Is there a gap in a four-state chain with the moves 03 ↔ 11, 10 ↔ 32 and 13 ↔ 31?

Each site of an infinite chain has the states |0⟩, |1⟩, |2⟩, |3⟩, and H = Σhᵢ, where hᵢ acts on 2 consecutive sites as 3P₁ + 3P₂ + P₃ + P₄, with orthogonal projectors on
P₁: 2|03⟩ − 3|11⟩
P₂: |10⟩ − 2|32⟩
P₃: |13⟩ − 2|31⟩
P₄: the span of |12⟩, |33⟩
Bound Δ, the infimum of the positive spectrum over all finite defects and domain walls between zero-energy states.

All bounds are rounded outwards (lower ones down, upper ones up). The percentage width comes from the printed bounds.

The moves conserve the count N(1) − N(2) + 2N(3). Up to period 3, the repeating patterns on which no term acts are 0, 2, 02, 002, 022 and 023.

Upper bounds. H maps a finite defect in such patterns only to other shapes and positions of it, and any positive level among these is at least Δ. A search of hundreds of defects for low levels gave these examples:
- …000 1 000…, …000 32 000… and …000 112 000… form a closed class, which stays in place. On it 65H = [[39,−78,0], [−78,216,−90], [0,−90,200]]. Here the lowest level is at most 0.05359, a root of 65x³ − 455x² + 696x − 36.
- …222 13 000…, …222 31 000… and …222 332 000… form a closed class, which stays in place. On it 5H = [[1,−2,0], [−2,7,−6], [0,−6,17]]. Here the lowest level is (10 − √97)/5 ≤ 0.03023.
- …222 03 000…, …222 11 000…, …222 132 000… and …222 312 000… form a closed class, which stays in place. On it 65H = [[60,−90,0,0], [−90,174,−78,0], [0,−78,169,−26], [0,0,−26,117]]. Here the lowest level is at most 0.00756579, a root of 325x⁴ − 2600x³ + 6329x² − 4806x + 36.

On 3 sites, h₁+h₂ splits the strings on which it acts into connected classes:
003 011 (and 5 more with this spectrum): [[12,−18], [−18,27]]/13, eigenvalues 0, 3
010 032 112: [[39,−78,0], [−78,216,−90], [0,−90,200]]/65, characteristic polynomial 65x³ − 455x² + 696x − 36, eigenvalues 0.0536, 2.16, 4.79
012 (and 7 more with this spectrum): 1
013 031 103 111 323: [[13,−26,0,0,0], [−26,112,0,−90,0], [0,0,99,−90,−78], [0,−90,−90,270,0], [0,0,−78,0,156]]/65, eigenvalues 0, 0.274, 1.40, 3.04, 5.28
030 110 132 312: [[60,−90,0,0], [−90,174,−78,0], [0,−78,169,−26], [0,0,−26,117]]/65, characteristic polynomial 325x⁴ − 2600x³ + 6329x² − 4806x + 36, eigenvalues 0.00757, 1.57, 2.23, 4.20
033 113 131 303 311: [[125,−90,0,0,0], [−90,148,−26,0,0], [0,−26,65,0,−26], [0,0,0,60,−90], [0,0,−26,−90,187]]/65, eigenvalues 0.154, 0.555, 1.12, 3.52, …
130 310 332: [[1,−2,0], [−2,7,−6], [0,−6,17]]/5, characteristic polynomial (x − 1)(25x² − 100x + 3), eigenvalues (10 − √97)/5, 1, (10 + √97)/5
133 313 331: [[6,−2,0], [−2,5,−2], [0,−2,9]]/5, eigenvalues 3/5, 7/5, 2
213 231: [[1,−2], [−2,4]]/5, eigenvalues 0, 1
333: 2

Lower bounds. Let εₘ be the least nonzero level of m consecutive terms with open ends. Terms more than 1 apart commute, so their products are ≥ 0, and ‖h‖ ≤ 3. Squaring the block and adding its translates, as Knabe did, then gives Δ ≥ (mεₘ − 3)/(m − 1), which no length below makes positive. More flexibly, a semidefinite program makes Σᵢⱼhᵢhⱼ/(m − |i − j|) − γΣhᵢ/m + Y⊗1 − 1⊗Y ≥ 0 on the block, where Y acts on the excited states of m − 1 terms, within each class of strings that they connect. Over all translates Y cancels and only distant products are missing, so H² ≥ γH and Δ ≥ γ.
m | largest matrix | εₘ ≥ | in the class of | unknowns in Y | γ | seconds
2 | 5 | 0.00756 | 030 | 5 | fails (≈ −1.7) | 0.02
3 | 14 | 0.00756 | 0300 | 69 | fails (≈ −0.15) | 0.07
4 | 41 | 0.00756 | 02030 | 623 | 0.00756577 | 0.9
5 | 129 | 0.00756 | 002030 | – | not run | 0.2

What mattered at m = 4. Each version of that inequality is limited by a worst block state (uncertified), whose products at distance 0, 1, … add up to about the best γ, in units of its energy. With Y = 0 it has 9, 35, 38, 18% of its energy on successive terms, whereas Y forces equal shares.
version | % of its energy in the leading parts of h | products by distance | γ
Y = 0 | P₁: 67, P₂: 15, P₄: 11, P₃: 7 | 2.638, −3.683, 0.358, 0.001 | none
no products beyond distance 1 | P₁: 45, P₃: 26, P₄: 23, P₂: 6 | 2.032, −2.517 | none
full | P₃: 53, P₄: 43, P₂: 4, P₁: <1 | 1.0870, −1.0794, ≈0, ≈0 | 0.00756577

So 0.00756577 ≤ Δ ≤ 0.00756579, a width of under 0.001% of the upper bound.